Delsarte–Yudin bounds for 26 pure states on ℂP² with the Gaussian core exp(−6r²)

N = 26 pure states of a system with 3 levels act as classical particles. Unit vectors x and y have the distance r = √(1 − |⟨x,y⟩|²). The energy E sums exp(−6r²) over all 325 pairs, and E₀ is its minimum.

Bounds are rounded outwards (lower ones down, upper ones up). Gaps come from the printed bounds, and shares of the gap are rounded so that they add up.

With t = |⟨x,y⟩|², a pair has f(t) = exp(6t − 6). The zonal polynomials of ℂP² are P₁ = (3t − 1)/2, P₂ = (10t² − 8t + 1)/3, P₃ = (35t³ − 45t² + 15t − 1)/4, P₄ = (126t⁴ − 224t³ + 126t² − 24t + 1)/5, … By the addition theorem, each structure factor S_k = 1 + (1/13) Σ_pairs P_k(t) is a sum of squares. For h = Σ c_k P_k,
E = 338 c₀ − 13 h(1) + Σ_pairs (f − h) + 13 Σ_(k≥1) c_k S_k,
so E₀ ≥ 338 c₀ − 13 h(1) if h ≤ f and c₁, c₂, … ≥ 0.

Where should h touch f? The uniform moments are ⟨t^j⟩ = 1/3, 1/6, 1/10, 1/15, … If S₁ to S_m vanished, a particle's 25 partners would have Σ t^j = 26⟨t^j⟩ − 1 = 23/3, 10/3, 8/5, 11/15, … up to j = m. Rule m, the Gauss or Radau quadrature for these sums, puts w partners at each root t of a polynomial. As f's derivatives are nonnegative, its Hermite interpolant there is an h ≤ f. Each has c_k ≥ 0, and proves E₀ ≥ 13 Σ w f. The last column is the rule's own 1 + Σ w P_(m+1)(t), which no real configuration can make negative. All entries are calculated from the unrounded t and w.
m | polynomial | t (w) | f(t) | lower bound | S_(m+1)
1 | 75t − 23 | 0.307 (25) | 0.01561 | 5.07 | −3.3
2 | t(23t − 10) | 0 (7.37), 10/23 (17.63) | 0.002479, 0.03366 | 7.95 | −1.3
3 | 85t² − 50t + 4 | 0.096 (11.71), 0.493 (13.29) | 0.004396, 0.04766 | 8.903 | 1.3
At m = 4, the rule has a root outside (0, 1). Rule 3 has S₅ = 2.5, S₆ = −0.27, S₇ = 0.88, S₈ = 1.5, S₉ = 0.99.

For an explicit h of degree 3, round the nodes to 0.1, 0.1, 0.5, 0.5 (doubled where h is tangent). Calculated unrounded and shown to 5 decimals, f's divided differences are
order 0: 0.00452, 0.00452, 0.04979, 0.04979
order 1: 0.0271, 0.11318, 0.29872
order 2: 0.21519, 0.46387
order 3: 0.62168
h = 0.00452 + 0.0271(t − 0.1) + 0.21519(t − 0.1)² + 0.62168(t − 0.1)²(t − 0.5)
= 0.00085 + 0.05245t − 0.21999t² + 0.62168t³
= 0.04384 + 0.16631 P₁ + 0.1738 P₂ + 0.07105 P₃.
Here f − h = (t − 0.1)²(t − 0.5)² f⁽⁴⁾(ξ)/24 ≥ 0, h(1) = 0.455 and E₀ ≥ 8.90.

Rule 3 violates S₆ ≥ 0. Linear programs go further, with h ≤ f proved in interval arithmetic.
degree | k > 3 held at S_k ≈ 0 | nearest shells t (w) with w ≥ 0.01, uncertified | lower bound | next S_k ≤ −0.002 (k ≤ 16) | seconds
6 | 6 | 0 (0.8), 0.107 (11.1), 0.495 (13.1) | 8.920 | – | 0.06

The best of 1000 numerical descents has, numerically, 4 kinds of site (10 + 10 + 5 + 1), with t from 8×10⁻⁶ to 0.597. Its verified energy gives 8.920 ≤ E₀ ≤ 9.102. Random positions average 17.742, so the correlation energy (the amount that the upper bound saves) is 8.640. Relative to the correlation energy, the gap is 47% at degree 1, 13% at 2, 2.3% at 3 and 2.1% at 6.

Of the remaining gap of 0.182, Σ (f − h) supplies 75.7% (all shares are uncertified, and from unrounded values). Here the trial's pairs are assigned to the relaxed optimum's nearest shell in t:
r | partners, relaxed | partners, trial | share of gap
0.711 | 13.1 | 13.46 | 64.2%
0.945 | 11.1 | 8.08 | 9.9%
1.000 | 0.80 | 3.46 | 1.6%
The S_k supply 24.3%. Forbidding P_k at degree 6 adds the last column to the relative gap. A 0 means zero within the solvers' tolerance.
k | c_k | relaxed S_k | trial S_k | share of gap | loss
1 | 0.162 | 0 | 9.6×10⁻⁶ | under 0.1% | 89%
2 | 0.168 | 0 | 0.0021 | 2.5% | 39%
3 | 0.0654 | 0 | 0.0088 | 4.2% | 11%
4 | 0 | 1.3 | 1.6 | 0% | 0
5 | 0 | 2.3 | 1.6 | 0% | 0
6 | 0.00497 | 0 | 0.49 | 17.6% | 0.19%

No slack term can exceed the gap, so a ground state has every r ≥ 0.35 (by interval bounds on the last f − h; the trial's least is 0.635) and S₁ ≤ 0.182/(13c₁) ≤ 0.087.